A nuclear rotor with two frozen quasiparticles at spin 31: bounds from sums of squares

A rigid core with rotational constants a_k = 1, 6, 2 carries a fixed angular momentum j = (11/2, 0, 13/2). Its energy is Σ a_k (S_k − j_k)², less the constant 114.75. On the 63 states of S = 31, with [S_x, S_y] = iS_z,
H = S_x² + 6 S_y² + 2 S_z² − 11 S_x − 26 S_z.
Bound the lowest eigenvalue E.

Bounds are rounded outwards (lower ones down, upper ones up). Gaps and percentages come from the printed numbers, unless stated otherwise.

A coherent state along the unit vector n has ⟨S_x²⟩ = 945.5 n_x² + 15.5, so ⟨H⟩ = 945.5 n_x² + 5673 n_y² + 1891 n_z² − 341 n_x − 806 n_z + 139.5. At n = (√0.8704, 0, 0.36), E ≤ 599.3. At the unrounded minimum the curvatures of ⟨H⟩/S are 64.99 and 316.8, so harmonic fluctuations would lower its 599.23 by (√316.8 − √64.99)²/4, to 575.53 (uncertified). With m the projection on the unrounded best n, the states m = 30 and 29 lie 191 and 376 above m = 31, and |⟨31|H|29⟩| ≈ 89.7. Mixing m ≥ 29 gives E ≤ 578.92, m ≥ 27 gives E ≤ 575.50, m ≥ 23 gives E ≤ 574.75 and m ≥ 15 gives E ≤ 574.72.

Berezin–Lieb. H is an integral over coherent-state projectors, which resolve the identity, of a function found by S_x → 32 n_x and S_x² → 32·32.5 n_x² − 16. So E is at least that function's minimum on the sphere. The function is 1040 n_x² + 6240 n_y² + 2080 n_z² − 352 n_x − 832 n_z − 144. Adding −852.8 (n² − 1) and completing squares, E ≥ −144 + 852.8 − 176²/187.2 − 416²/1227.2 ≥ 402.3.

Real squares. Adding −0.81 times the Casimir S_x² + S_y² + S_z² = 992 gives H − 803.52 = 0.19 S_x² + 5.19 S_y² + 1.19 S_z² − 11 S_x − 26 S_z. Completing each square, E ≥ 803.52 − 5.5²/0.19 − 13²/1.19 ≥ 502.2. Equality would need the sharp values S_x ≈ 28.9, S_y = 0 and S_z ≈ 10.9, against ΔS_y ΔS_z ≥ |⟨S_x⟩|/2 ≈ 14.45.

Complex squares are positive too, and bring in the commutators:
A = 0.15 S_x + 0.122 iS_y − 4.295, A†A = 0.0225 S_x² + 0.014884 S_y² − 1.2885 S_x − 0.0183 S_z + 18.447025,
B = 1.15 S_z − 2.41 iS_y − 12.939, B†B = 5.8081 S_y² + 1.3225 S_z² − 2.7715 S_x − 29.7597 S_z + 167.417721.
With −0.85 times the Casimir,
H − 843.2 = 0.15 S_x² + 5.15 S_y² + 1.15 S_z² − 11 S_x − 26 S_z = A†A/0.15 + B†B/1.15 + r S_y² − 4.295²/0.15 − 12.939²/1.15,
where r = 5.15 − 0.122²/0.15 − 2.41²/1.15 ≈ 0.00025 > 0. So E ≥ 843.2 − 4.295²/0.15 − 12.939²/1.15 ≥ 574.639.

Diagonalization gives E ≤ 574.7128, which is about 24.5 below the best coherent state's 599.23. Gaps are shares of that 24.5. The ground state's unrounded moments give ⟨A†A/0.15⟩ ≈ 0.070, ⟨B†B/1.15⟩ ≈ 0.0021 and ⟨r S_y²⟩ ≈ 0.0017. The harmonic estimate is too high by 3.3%. The best sums of squares of polynomials of degree d in the spin give these bounds, beside the (uncertified) moments of their dual solutions. Each row has its own certificate, which isn't printed, so d = 1 can beat the rounded squares above.
d | operators | E ≥ | gap | ⟨S_x²⟩ | ⟨S_y²⟩ | ⟨S_z²⟩ | ⟨S_x⟩ | ⟨S_z⟩ | time
1 | 4 | 574.6417 | 0.29% | 828.42 | 6.85 | 156.73 | 28.70 | 11.25 | 20 ms
2 | 9 | 574.7127 | 0.00041% | 828.55 | 6.87 | 156.59 | 28.70 | 11.25 | 60 ms
exact | – | 574.7127 | – | 828.55 | 6.87 | 156.59 | 28.70 | 11.25 | –

For other spins, with the linear terms multiplied by S/31, the energy, that scale and each method's gap are below. The row S = 31 uses the figures above, and the others unrounded ones.
S | E ≤ | scale | Berezin–Lieb | real squares | d = 1 | d = 2
15/2 | 51.1 | 6.37 | 684% | 267% | 0.41% | 0.050%
31/2 | 167.8 | 12.5 | 699% | 287% | 0.47% | ≤0.01%
31 | 574.8 | 24.5 | 704% | 296% | 0.29% | 0.00041%
62 | 2104.3 | 48.6 | 706% | 299% | 0.16% | ≤0.01%